The spinless Salpeter equation for a particle of mass 1 in the Pöschl–Teller well

In the continuum in three dimensions (ħ = c = 1), H = √(p² + 1) + V(r), with V = −2.4 sech²(0.5r). Bound the lowest level E for ℓ = 0 and 1. Gaps are relative to the binding energy below 1.

Bounds are rounded outwards (lower ones down, upper ones up). Gaps and other percentages come from the printed numbers.

Two local substitutes for the root give lower bounds. One is Herbst's inequality, which in the sector ℓ is |p| ≥ C/r with C = 2Γ(ℓ/2 + 1)²/Γ(ℓ/2 + ½)². It's applied after √(p² + 1) ≥ s|p| + √(1 − s²) for any s in [0, 1]. The other uses that the square root is operator monotone: for any φ(r), 1 + p² ≥ M = 1 + φ′ + (2ℓ + 2)φ/r − φ², so H ≥ V + √M if M ≥ 0. From above, the root lies below each tangent (1 + p² + μ²)/(2μ), which gives a Schrödinger operator, and Ritz's method can take it exactly in momentum space. All bounds are proved in interval arithmetic. Brackets show the gap to the best bound on the other side.

For ℓ = 0, where the binding energy is about 1.23 (uncertified):
- With C = 2/π and s = 0.65, V + 0.65C/r ≥ −1.541, with its minimum at r ≈ 0.74, and the mass adds about 0.760, so E ≥ −0.79 (46%).
- φ = 5r/(4 + r²) gives M = 1 + 15/(4 + r²) − 35r²/(4 + r²)² and E ≥ −0.276 (3.9%), tightest at r ≈ 1.1.
- φ = 5.6r/(4 + r²) − 0.205r/(1 + r²) gives M = 1 − 0.615/(1 + r²) + 16.8/(4 + r²) + 0.367975r²/(1 + r²)² + 2.296r²/((1 + r²)(4 + r²)) − 42.56r²/(4 + r²)² and E ≥ −0.259 (2.5%), tightest at r ≈ 0 and 1.3.
- The best φ solves a Klein–Gordon problem: a validated node count shows 1 + p² ≥ max(−0.248 − V, 0)², so E ≥ −0.248 (1.6%).
- The nonrelativistic tangent μ = 1 adds 1 to the level of p²/2 + V, at most −1.0586, so E ≤ −0.058 (15%).
- The tangent μ = 1.57 adds about 1.1035 to the level of p²/3.14 + V, at most −1.2822, so E ≤ −0.178 (5.7%).
- The radial function e^(−1.3r) has ⟨V⟩ ≈ −1.7383 and ⟨p²⟩ = 1.69, so Jensen's inequality would put its kinetic term below 1.6402. Its momentum density, ∝ p²/(p² + 1.69)⁴, gives about 1.5430, so E ≤ −0.195 (4.3%).
- Polynomials of 4, 6 and 8 terms times e^(−2.5r) give E ≤ −0.22779, −0.22824 and −0.22824 (1.8 s).
So −0.248 ≤ E ≤ −0.22824, a gap of 1.6%. The last Ritz step gained under 0.1% of that.

For ℓ = 1, where the binding energy is about 0.639 (uncertified):
- With C = π/2 and s = 0.81, V + 0.81C/r ≥ −0.6479, with its minimum at r ≈ 1.2, and the mass adds about 0.5864, so E ≥ −0.062 (66%).
- φ = 5.8r/(4 + r²) gives M = 1 + 29/(4 + r²) − 45.24r²/(4 + r²)² and E ≥ 0.309 (8.2%), tightest at r ≈ 1.5.
- φ = 4.7r/(4 + r²) + 5.09r/(25 + r²) gives M = 1 + 23.5/(4 + r²) + 25.45/(25 + r²) − 31.49r²/(4 + r²)² − 47.846r²/((25 + r²)(4 + r²)) − 36.0881r²/(25 + r²)² and E ≥ 0.338 (3.7%), tightest at r ≈ 1.4 and 3.9.
- The best φ gives E ≥ 0.349 (1.9%).
- The nonrelativistic tangent μ = 1 adds 1 to the level of p²/2 + V, at most −0.3890, so E ≤ 0.611 (41%).
- The tangent μ = 1.79 adds about 1.1743 to the level of p²/3.58 + V, at most −0.7587, so E ≤ 0.416 (10%).
- The radial function r e^(−1.6r) has ⟨V⟩ ≈ −1.4199 and ⟨p²⟩ = 2.56, so Jensen's inequality would put its kinetic term below 1.8868. Its momentum density, ∝ p⁴/(p² + 2.56)⁶, gives about 1.7964, so E ≤ 0.377 (4.4%).
- Polynomials of 4, 6 and 8 terms times r e^(−2.5r) give E ≤ 0.36238, 0.36139 and 0.36137 (2.0 s).
So 0.349 ≤ E ≤ 0.36137, a gap of 1.9%. The last Ritz step gained 0.16% of that.

The step from ℓ = 0 to ℓ = 1 is therefore between 0.577 and 0.610.